The lowest band of a two-dimensional electron in a reversing magnetic field

H = −∂²/∂x² + (−i∂/∂y − A(x))² + V(x) acts in the continuum plane. The field B = A′ is −1 for x < 0, 2 for 0 < x < 1 and 1 for x > 1, and A(0) = 0. V is −0.5 for 0 < x < 1, and otherwise 0. Enclose E, the bottom of the spectrum.

Bounds are rounded outwards (lower ones down, upper ones up), and the least values of G and the parabolas' minima are rounded down. Gaps come from the printed numbers.

Here A = −x, 2x and x + 1 in turn. For ψ = e^(iky)f(x), the potential for f is (A − k)² + V, with lowest level E(k). The commutator of the two velocities gives H ≥ B + V ≥ −1. Dropping the field altogether gives −0.054.

From above, take f = 6 − x − x² on −3 < x < 2, and 0 elsewhere.
x | ∫f² | ∫f′² | ∫Af² | ∫A²f²
−3 to 0 | 711/10 | 21 | 1431/20 | 3564/35
0 to 1 | 811/30 | 13/3 | 709/30 | 3056/105
1 to 2 | 181/30 | 49/3 | 821/60 | 3284/105
The best k is ⟨A⟩ ≈ 1.04512, with energy 0.4000 + 1.5572 − 1.0923 − 0.1298 (the last from V), so E ≤ 0.736.

At k = 0.9, for any continuous F, expanding ∫(f′ + Ff)² ≥ 0 bounds E(k) by the least of G = F′ − F² + (A − 0.9)² + V.
x | F | G | least
below −2 | 0.54 + 0.9x | 1.4184 + 0.828x + 0.19x² | 0.516
−2 to −1.75 | 0.5 + 0.88x | 1.44 + 0.92x + 0.2256x² | 0.502
−1.75 to −1.5 | 0.43 + 0.84x | 1.4651 + 1.0776x + 0.2944x² | 0.480
−1.5 to −1.25 | 0.43 + 0.84x | 1.4651 + 1.0776x + 0.2944x² | 0.511
−1.25 to −1 | 0.33 + 0.76x | 1.4611 + 1.2984x + 0.4224x² | 0.498
−1 to −0.75 | 0.25 + 0.68x | 1.4275 + 1.46x + 0.5376x² | 0.505
−0.75 to −0.5 | 0.16 + 0.56x | 1.3444 + 1.6208x + 0.6864x² | 0.514
−0.5 to −0.25 | 0.06 + 0.36x | 1.1664 + 1.7568x + 0.8704x² | 0.505
−0.25 to 0 | −0.01 + 0.08x | 0.8899 + 1.8016x + 0.9936x² | 0.501
0 to 0.25 | −0.01 + 0.88x | 1.1899 − 3.5824x + 3.2256x² | 0.495
0.25 to 0.5 | −0.11 + 1.28x | 1.5779 − 3.3184x + 2.3616x² | 0.509
0.5 to 0.75 | −0.17 + 1.4x | 1.6811 − 3.124x + 2.04x² | 0.485
0.75 to 1 | −0.17 + 1.4x | 1.6811 − 3.124x + 2.04x² | 0.485
above 1 | 0.33 + 0.9x | 0.8011 − 0.394x + 0.19x² | 0.596
So E(0.9) ≥ 0.480, against an uncertified estimate of 0.618.

Outside −2.5 ≤ k ≤ 4.5, |A − k| ≥ 2.5 for 0 ≤ x ≤ 1. Any zero of A − k then has 2.5 magnetic lengths of uniform field on each side. Cut out with Neumann ends, that oscillator starts above 0.98|B|, and the potential is higher everywhere else, so E(k) ≥ 0.98. In between, E(k) − k² is a minimum of functions linear in k, so it's concave and lies above its chords. Fine step potentials bound E(k) at each node:
k | E(k) ≥ | parabola below E back to the last node (rounded) | its minimum
−2.5 | 10.087 | – | –
0.3 | 0.861 | k² − 1.0950k + 1.0995 | 0.861 at 0.3
0.8 | 0.625 | k² − 1.5720k + 1.2426 | 0.624 at 0.79
0.91 | 0.618 | k² − 1.7736k + 1.4039 | 0.617 at 0.89
1 | 0.622 | k² − 1.8656k + 1.4876 | 0.617 at 0.933
1.3 | 0.688 | k² − 2.0800k + 1.7020 | 0.620 at 1.04
2 | 0.934 | k² − 2.9486k + 2.8311 | 0.657 at 1.47
2.6 | 0.996 | k² − 4.4967k + 5.9273 | 0.872 at 2.25
3.2 | 0.999 | k² − 5.7950k + 9.3030 | 0.907 at 2.90
3.8 | 0.999 | k² − 7.0000k + 13.1590 | 0.909 at 3.50
4.5 | 0.999 | k² − 8.3000k + 18.0990 | 0.876 at 4.15
The weakest stretch, 0.8 to 0.91, gives E ≥ 0.617.

Finite elements at k = 0.913 give E ≤ 0.61833. Adding nodes where the bound is weakest, with each E(k) bounded to five places:
nodes | weakest k | lower | gap/max abs(B) | seconds
2 | 1.65 | −7.2 | 3.9 | 0.9
4 | 0.77 | −0.6 | 0.61 | 1
7 | 3.85 | 0.577 | 0.021 | 2
11 | 0.93 | 0.61773 | 3.0e-4 | 3
13 | 0.92 | 0.61820 | 6.5e-5 | 4
With 13 nodes, the parabolas stay above the unrounded upper bound outside [0.89, 0.93], so any minimizing k lies there.

At k = 0.913, ⟨x⟩ ≈ −0.34, ⟨(A − k)²⟩ ≈ 0.403 and E″ ≈ 1.1, and the regions hold 0.6355, 0.3163 and 0.0482 of the state (uncertified). The band dips at least 0.381 below the bulk Landau level 1.